Weighted clusters for the transverse-field Ising ferromagnet on a four-coordinated tetragonal net, J = (−1, −1), h = 3

Spins 1/2 with Pauli matrices X, Y, Z sit on an infinite four-coordinated tetragonal net. Its 3D cell has eight sites (A1 to A8), and A4(0,0,−1) is A4 shifted by (0,0,−1) cells. Each cell's 16 bonds form two symmetry classes:
class 1, J₁ = −1: A1–A4, A1–A4(0,0,−1), A2–A3, A2–A3(0,0,1), A5–A7, A5–A7(0,0,1), A6–A8, A6–A8(0,0,−1) (making chains)
class 2, J₂ = −1: A1–A2, A1–A2(−1,0,0), A3–A6, A3–A6(0,1,1), A4–A5, A4–A5(0,1,0), A7–A8, A7–A8(−1,0,1) (making chains)
H = Σ J ZᵢZⱼ − h Σ Xᵢ counts each bond once, with h = 3. Bound the ground-state energy per site, e.

Bounds are rounded outwards (lower ones down, upper ones up), and a tiny safety margin can shift even round values. Unless stated otherwise, gaps and percentages come from the printed numbers.

Let z₁, z₂ be the means of ⟨ZZ⟩ over each class and x that of ⟨X⟩ over the sites. Then e = −z₁ − z₂ − 3x. A site's X term anticommutes with its half of its bonds, of norm 2. Their squares add, so e ≥ −√(3² + 2²) ≥ −3.6056.

Any state bounds e from above. These repeat a unit along the given cell vectors, perhaps with commuting or disjoint gates on top, so that interval arithmetic can evaluate them on the infinite lattice.
optimized unit | repeated by | e ≤
eight unentangled spins | (1,0,0) (0,1,0) (0,0,1) | −3.125 + 10⁻⁶
eight spins with 16 commuting gates exp(−iθSᶻSᶻ), one a bond, in local axes | (1,0,0) (0,1,0) (0,0,1) | −3.1802
one 16-site cluster | (1,0,0) (0,1,0) (0,0,2) | −3.1560
one 16-site cluster joined by four 4-site gates | (1,0,0) (0,1,0) (0,0,2) | −3.1796

For Anderson's cluster bound, spread one cell's total couplings, −8 for z₁, −8 for z₂ and −24 for x, over the matching terms in a cluster, to make an operator W. Averaged over its symmetry copies, ⟨W⟩ = 8e in the ground state, so e ≥ λ/8 for its lowest eigenvalue λ. The weights can be tuned, and other terms added with weights that cancel over equivalent places, since neither changes that average. These are five of 37 clusters tried with tuned weights, each the best trade-off of bound and simplicity in its size range, except III, picked as a weaker contrast:
I, A1 with its four neighbours: A1, A4, A4(0,0,−1), A2, A2(−1,0,0)
II, a class-2 bond with its six neighbours: A1, A2, A3, A4, A3(0,0,1), A4(0,0,−1), A1(1,0,0), A2(−1,0,0)
III, an octagon: A1, A2, A3, A6, A8, A7, A5(0,0,−1), A4(0,0,−1)
IV, A1 with its four neighbours and six further sites: A1, A4, A4(0,0,−1), A2, A2(−1,0,0), A5(0,1,0), A5(0,0,−1), A1(0,0,1), A1(0,0,−1), A5, A5(0,1,−1)
V, A1 with its four neighbours and eight further sites: A1, A4, A4(0,0,−1), A2, A2(−1,0,0), A3, A3(−1,0,1), A5(0,1,0), A5(0,0,−1), A1(0,0,1), A1(0,0,−1), A5, A5(0,1,−1)

The table has certified lower bounds on e, with the number of free weights in brackets. The gap is from a row's best bound to the best trial state's energy, relative to that energy's magnitude, 3.1802.
cluster | sites | bonds by class | equal weights | tuned weights | added pair terms | added three-site terms | gap | seconds
I | 5 | 2+2 | −3.4436 | −3.3002 (2) | none free | none free | 3.8% | <0.1
II | 8 | 4+3 | −3.4256 | −3.2602 (5) | −3.2510 (15) | −3.2509 (47) | 2.2% | 0.7
III | 8 | 4+4 | −3.3463 | −3.3463 (1) | −3.3463 (4) | −3.3463 (11) | 5.2% | <0.1
IV | 11 | 4+6 | −3.4251 | −3.2445 (8) | −3.2347 (44) | not run | 1.7% | 4
V | 13 | 6+6 | −3.3955 | −3.2390 (10) | −3.2267 (60) | not run | 1.5% | 51
On V, tuned weights close 73% of the gap from −3.3955 and added pair terms 5.7%. The 5 sites of I beat the 8 of III by 0.0461.

Number the sites of IV from 1 to 11. Each row's terms share its weight evenly.
for | terms | equal weight | mean in a ground state of that W | tuned weight
z₁ | 1–2, 1–3 | −4 | 0.600 | −6.3
z₁ | 2–8, 3–9 | −4 | 0.507 | −1.7
z₂ | 1–4, 1–5 | −8/3 | 0.388 | −3.9
z₂ | 2–6, 3–7 | −8/3 | 0.379 | −2.1
z₂ | 2–10, 3–11 | −8/3 | 0.379 | −2
x | 1 | −24/11 | 0.622 | −9.2
x | 2, 3 | −48/11 | 0.652 | −10.1
x | 4, 5 | −48/11 | 0.914 | −2
x | 6, 7 | −48/11 | 0.919 | −1
x | 8, 9 | −48/11 | 0.850 | −0.7
x | 10, 11 | −48/11 | 0.919 | −1
Equal weights let x be 0.622 on site 1 but 0.919 on the equivalent site 10. Tuning gives these two terms the weights −9.2 and −0.50, and both means become 0.861 in a mixture of the tuned W's lowest states. With these rounded weights, interval Cholesky factorization proves W ≥ −25.9568, so e ≥ −3.2446. The table's −3.2445 comes from a separate certificate, with the weights tuned to seven decimals.

That optimum still tells apart operators that the lattice makes equivalent. Added terms equalize the sets (a), (b) and (c) in turn, each the best of up to four tried, using six of the 36 further free weights.
set | added terms | mean just before its turn | weight
(a) | Z₁Z₆, Z₁Z₇ | 0.228 | −0.9
(a) | Z₂Z₄, Z₃Z₅ | 0.266 | 0.6
(a) | Z₈Z₁₀, Z₉Z₁₁ | 0.351 | 0.3
(b) | Z₁Z₁₀, Z₁Z₁₁ | 0.240 | −0.9
(b) | Z₃Z₄, Z₂Z₅ | 0.273 | 0.6
(b) | Z₆Z₈, Z₇Z₉ | 0.333 | 0.3
(c) | Z₁Z₈, Z₁Z₉ | 0.233 | −0.4
(c) | Z₂Z₃ | 0.242 | 0.2
(c) | Z₇Z₁₀, Z₆Z₁₁ | 0.286 | 0.2
The eleven earlier weights are now −6.8, −1.2, −5.6, −1.2, −1.2, −13.6, −6.4, −2.3, −0.7, −0.3, −0.7. With this rounding, W ≥ −25.8903, so e ≥ −3.2363, a gain of 0.0083. With unrounded weights, the three steps bring 56%, 35% and 9% of the gain. The table's −3.2347 comes from a separate certificate, with all 44 free weights tuned to seven decimals.

The best lower bound is the table's entry for V with added pair terms, whose certificate isn't printed. So −3.2267 ≤ e ≤ −3.1802, which is 0.0552 to 0.1017 below the unentangled state's −3.125. Quantum Monte Carlo on 1024 sites at temperature 1/10 gives an uncertified −3.1875 ± 0.0008, 84% of the way from the lower bound to the upper.
uncertified mean | optimum of cluster V | best trial state | difference × coefficient in e
z₁ | 0.3097 | 0.3485 | −0.0388
z₂ | 0.3276 | 0.3485 | −0.0209
x | 0.8631 | 0.8278 | 0.1059
The last column adds up to 0.0462, which differs from cluster V's gap of 0.0465 owing to rounding.

Retuning cluster IV, without added terms, at other values of h gives these bounds, beside its uncertified means:
h | e ≥ | z₁ | z₂ | x
0 | −2.0001 | 1.00 | 1.00 | 0.00
1 | −2.1261 | 0.94 | 0.94 | 0.25
2 | −2.5205 | 0.71 | 0.71 | 0.55
4 | −4.1581 | 0.18 | 0.19 | 0.95
5 | −5.1184 | 0.13 | 0.14 | 0.97
7 | −7.0797 | 0.08 | 0.09 | 0.99
Used as a trial state at another h, the original ground state has energy e + (−x)(h − 3), which can't be below that row's bound. Since e ≤ −3.1802, h = 5 gives x ≤ (−5.1184 + 3.1802)/(−2) ≤ 0.970 and h = 2 gives x ≥ (−2.5205 + 3.1802)/1 ≥ 0.659.